Classical Heisenberg spins on the triangular lattice, with J₁, J₂ and J₄

The infinite triangular lattice consists of the integer points (x, y), with metric R² = x² + xy + y². Each site has a classical unit vector S in three dimensions, and H = Σ J Sᵢ·Sⱼ, counting each pair once, with couplings labelled by symmetry class.

class | R² | example | pairs per site
1 | 1 | (0,0) to (1,0) | 3
2 | 3 | (0,0) to (1,1) | 3
4 | 7 | (0,0) to (2,1) | 6

Bound the ground-state energy per site, E₀, for (J₁, J₂, J₄) = (8, 3, −1), (−8, 1, 5), (20, −11, −20) and (3, 2, −2).

Decimal bounds are rounded outwards (lower ones down, upper ones up). The field that saturates the spins is rounded up, and gaps come from the printed bounds.

The Luttinger–Tisza method relaxes |S| = 1 on every site to ⟨|S|²⟩ = 1 on average. The energy is then a quadratic form in Fourier modes, so E₀ ≥ min λ(k), where λ is Λ = ½ Σ J e^(ik·r), summed over the separations r. Here k·r = ux + vy.
Λ = J₁(cos u + cos(u−v) + cos v) + J₂(cos(2u−v) + cos(u+v) + cos(u−2v)) + J₄(cos(3u−v) + cos(3u−2v) + cos(2u+v) + cos(2u−3v) + cos(u+2v) + cos(u−3v))

Symmetric points of the zone give:
k₁ = (0°, 0°): 3J₁ + 3J₂ + 6J₄
k₂ = (180°, 0°): −J₁ − J₂ − 2J₄
k₃ = (−120°, 120°): (6J₂ − 3J₁ − 6J₄)/2

For (8, 3, −1), in terms of each class's mean C = ⟨Sᵢ·Sⱼ⟩, the energy per site is E = 24C₁ + 9C₂ − 6C₄ ≥ −39. A squared sum of the spins a, b, c, … of a cluster is never negative, and averaging it over the cluster's symmetry images constrains these means. Brackets give the classes of its pairs. Elaborate squares can do better than simple ones, but are listed only where they match the best bound from λ.
On the rhombus a (0,0), b (1,0), c (0,1), d (1,1) [ab, ac, bc, bd, cd in class 1; ad in 2], ⟨|a + b + c + d|²⟩ = 4 + 10C₁ + 2C₂, so L₁ = 2 + 5C₁ + C₂ ≥ 0.
On the centred triangle a (1,−1), b (−1,0), c (0,0), d (0,1) [ac, bc, cd in 1; ab, ad, bd in 2], ⟨|a + b + c + d|²⟩ = 4 + 6C₁ + 6C₂, so L₂ = 2 + 3C₁ + 3C₂ ≥ 0.
On a (1,0), b (2,0), c (−1,1), d (0,3) [ab in 1; ac in 2; ad, bc, bd, cd in 4], L₃ = ⟨|a + b + c − 2d|²⟩ = 7 + 2C₁ + 2C₂ − 10C₄ ≥ 0. So E + 72/5 = (15/4)L₁ + (27/20)L₂ + (3/5)L₃ ≥ 0.
In floating point, λ = 27, −9, 0 at the symmetric points. A numerical search suggests the line k = (q, 0). Along it, with t = cos q, λ = −8t³ + 2t² + 26t + 7, which is least at t = −0.9608. The least found is −9.0389, at k = (163.9°, 0°). A grid of N steps along each reciprocal period misses at most B(2π/N)²/8, where B sums bounds on Λ's second derivatives in those phases. With B = 124, the grids N = 8, 64, 8192 (refined only where needed, in interval arithmetic) have the least λ = −9, −9.0386, −9.0389, and so prove E₀ ≥ −18.6, −9.19, −9.0390.
Coplanar spins at azimuth k·r on the site at r, with k = (163.9°, 0°), all at polar angle 90° (as whenever none is given), have C = (−0.307186, −0.358455, −0.259939) and E ≤ −9.0389. So −9.0390 ≤ E₀ ≤ −9.0389. Relative to the size of the upper bound, the gaps were 331% (bonds), 59% (squares) and 0.0011% (Luttinger–Tisza, all from the grid and rounding). The lower bound used only ⟨|S|²⟩ = 1, so it holds for every mode. The uniform mode has eigenvalue 27, so at magnetization M, E ≥ −9.0390 + 36.039M², and a field h ≥ 72.08, which adds −hM, saturates the spins.

For (−8, 1, 5), E = −24C₁ + 3C₂ + 30C₄ ≥ −57.
On a (2,−1), b (−1,0), c (0,0), d (1,1) [bc in 1; ac, ad, cd in 2; ab, bd in 4], L₄ = ⟨|a + 2b − c + d|²⟩ = 7 − 4C₁ − 2C₂ + 8C₄ ≥ 0.
On the sites of L₂, L₅ = ⟨|a + b − 2c + d|²⟩ = 7 − 12C₁ + 6C₂ ≥ 0.
On (3,0), (0,1), (1,3) [all pairs in class 4], ⟨|a + b + c|²⟩ = 3 + 6C₄, so L₆ = 1 + 2C₄ ≥ 0. So E + 61/2 = (9/4)L₄ + (5/4)L₅ + 6L₆ ≥ 0.
Here λ = 9, −3, 0 at the symmetric points. A numerical search suggests the line k = (q, 0). Along it, with t = cos q, λ = 40t³ + 22t² − 34t − 19, which is least at t = 0.3796. The least found is −26.5483, at k = (67.7°, 0°). With B = 324, the grids N = 8, 64, 8192 have the least λ = −21.7279, −26.5477, −26.5483, and so prove E₀ ≥ −46.8, −26.94, −26.5484.
Coplanar spins with k = (67.7°, 0°) have C = (0.586304, 0.015629, −0.417464) and E ≤ −26.5483. So −26.5484 ≤ E₀ ≤ −26.5483. The gaps were 115% (bonds), 15% (squares) and 0.00038% (Luttinger–Tisza, all from the grid and rounding).

For (20, −11, −20), E = 60C₁ − 33C₂ − 120C₄ ≥ −213.
On (0,0), (2,1), (1,2) [bc in 1; ab, ac in 4], ⟨|b + c − 2a|²⟩ = 6 + 2C₁ − 8C₄, so L₇ = 3 + C₁ − 4C₄ ≥ 0.
On a (2,0), b (3,0), c (0,1), d (1,1), e (0,2), f (1,3) [ab, ad, cd, ce, de in 1; ac, bd, ef in 2; ae, df in a further class 3, with R² = 4; af, bc, be, bf, cf in 4], ⟨|c + d + e + f − a − 3b|²⟩ = 14 + 10C₁ − 6C₂ − 18C₄, so L₈ = 7 + 5C₁ − 3C₂ − 9C₄ ≥ 0. So E + 93 = 5L₇ + 11L₈ + (1 − C₄) ≥ 0.
Here λ = −93, 31, −3 at the symmetric points. The least found is −93, at k₁.
Collinear spins with k = (0°, 0°) have C = (1, 1, 1) and E = −93. So E₀ = −93. The gaps were 129% (bonds) and 0 (squares).

For (3, 2, −2), E = 9C₁ + 6C₂ − 12C₄ ≥ −27. Better, E + 59/5 = (3/4)L₁ + (19/20)L₂ + (6/5)L₃ ≥ 0.
Here λ = 3, −1, 15/2 at the symmetric points. A numerical search suggests the line k = (2q, q). Along it, with t = cos q, λ = −64t⁵ − 32t⁴ + 96t³ + 38t² − 30t − 5, which is least at t = 0.2285. The least found is −8.8527, at k = (153.6°, 76.8°). With B = 148, the grids N = 8, 64, 8192 have the least λ = −6, −8.8169, −8.8527, and so prove E₀ ≥ −17.5, −9.00, −8.8528.
Coplanar spins with k = (153.6°, 76.8°) have C = (−0.1463, −0.0916, 0.5822) and E ≤ −8.8527. So −8.8528 ≤ E₀ ≤ −8.8527. The gaps were 205% (bonds), 33% (squares) and 0.0011% (Luttinger–Tisza, all from the grid and rounding).